Spectral gap of a quantum graph with 14 vertices and 19 wires

The wires are BE, CF, EL, GH of length 1; AD, DK, EI, FG, FM, GJ, HI, JN of length 2; AB, AC, AI, BC, BI, DG, HJ of length 3. The Hamiltonian is −d²/dx², with ψ continuous and outgoing slopes that add up to zero at each vertex, so λ₁ = 0. Bound the gap λ₂. Does deleting a wire raise it or lower it?

Bounds are rounded outwards (lower ones down, upper ones up). Percentages and ratios come from the printed bounds.

Cutting DK, EL, FM or JN disconnects the graph, so rearrangement compares it only with an interval of the same length 41 (Nicaise): λ₂ ≥ π²/1681 ≥ 0.00587.

From above, take ψ linear on each wire, with A = −3, B = −5, C = −2, D = 0, E = −5, F = 0, G = 4, H = 4, I = −3, J = 9, K = 0, L = −5, M = 0, N = 11.

wire | ℓ | ∫ψ′² | ∫ψ | ∫ψ²
AB | 3 | 4/3 | −12 | 49
AC | 3 | 1/3 | −15/2 | 19
AD | 2 | 9/2 | −3 | 6
AI | 3 | 0 | −9 | 27
BC | 3 | 3 | −21/2 | 39
BE | 1 | 0 | −5 | 25
BI | 3 | 4/3 | −12 | 49
CF | 1 | 4 | −1 | 4/3
DG | 3 | 16/3 | 6 | 16
DK | 2 | 0 | 0 | 0
EI | 2 | 2 | −8 | 98/3
EL | 1 | 0 | −5 | 25
FG | 2 | 8 | 4 | 32/3
FM | 2 | 0 | 0 | 0
GH | 1 | 0 | 4 | 16
GJ | 2 | 25/2 | 13 | 266/3
HI | 2 | 49/2 | 1 | 26/3
HJ | 3 | 25/3 | 39/2 | 133
JN | 2 | 2 | 20 | 602/3
all | 41 | 463/6 | −11/2 | 2240/3

With its mean removed, λ₂ ≤ (463/6)/(2240/3 − (−11/2)²/41) = 37966/366997 ≤ 0.1035.

On all such functions, ∫ψ′² − 0.102∫ψ² has the diagonal (1.126, 1.66, 1.429, 1.095, 2.364, 1.83, 2.061, 1.629, 1.327, 1.095, 0.432, 0.966, 0.432, 0.432) and the off-diagonals −1.017 for ℓ = 1, −0.534 for ℓ = 2 and −0.3843 for ℓ = 3. Of its pivots 1.13, 1.53, 1.12, 0.767, 1.53, 0.758, 1.27, 0.818, −2.46, 0.927, 0.262, 0.395, 0.212, 0.0036, one is negative, so these functions' gap exceeds 0.102. The rest of a general ψ vanishes at the vertices, adds its energy without a cross term, and costs at least π²/9. By Cauchy–Schwarz, 1/λ₂ ≤ 1/0.102 + 9/π², so λ₂ ≥ 0.09332. Dividing the wires into equal elements, the same two arguments give:

length | nodes | lower | upper | width/upper | time
1 | 36 | 0.09755 | 0.09853 | 0.99% | 3 ms
1/2 | 77 | 0.09768 | 0.09793 | 0.26% | 7 ms
1/4 | 159 | 0.097717 | 0.097778 | 0.062% | 30 ms
1/8 | 323 | 0.097725 | 0.097741 | 0.016% | 0.1 s

On a wire of length ℓ, a solution of energy k² is fixed by its end values, which allows an exact count. The number of levels below k² is Σ⌊kℓ/π⌋ plus the number of negative Gaussian pivots of the vertex matrix with diagonal Σ cot kℓ and off-diagonals −1/sin kℓ.

Here every kℓ is below π, so only the pivots count.

k | pivots, A to N | count
0.31261 | 3.59, 4.87, 3.56, 2.44, 4.88, 2.38, 3.99, 2.56, −9.09, 2.89, 0.831, 1.27, 0.683, 6.3×10⁻⁵ | 1
0.31262 | 3.59, 4.87, 3.56, 2.44, 4.88, 2.38, 3.99, 2.56, −9.09, 2.89, 0.831, 1.27, 0.683, −7.0×10⁻⁵ | 2

The count alone gives 0.0977250 ≤ λ₂ ≤ 0.0977313, and its lower bound is 17 times the first one.

Deleting a wire removes both a connection and some length. The same count is repeated for each wire that lies on a loop.

deleted | trial ψ at its vertices | new λ₂ ≥ | new λ₂ ≤ | change of midpoint
HI | 4, −3 | 0.050624 | 0.050625 | −48%
GJ | 4, 9 | 0.073655 | 0.073656 | −25%
HJ | 4, 9 | 0.097296 | 0.097297 | −0.44%
DG | 0, 4 | 0.070050 | 0.070051 | −28%
FG | 0, 4 | 0.060403 | 0.060404 | −38%
AD | −3, 0 | 0.060116 | 0.060117 | −38%
BC | −5, −2 | 0.089935 | 0.089937 | −8.0%
AB | −3, −5 | 0.10135 | 0.10136 | +3.7%
BI | −5, −3 | 0.099663 | 0.099664 | +2.0%
CF | −2, 0 | 0.057046 | 0.057047 | −42%
EI | −5, −3 | 0.094392 | 0.094393 | −3.4%
AC | −3, −2 | 0.097261 | 0.097262 | −0.48%
AI | −3, −3 | 0.10055 | 0.10056 | +2.9%
BE | −5, −5 | 0.10029 | 0.10030 | +2.6%
GH | 4, 4 | 0.097850 | 0.097851 | +0.13%

Among these, the largest rise is 3.7%, for AB, and the largest fall is 48%, for HI.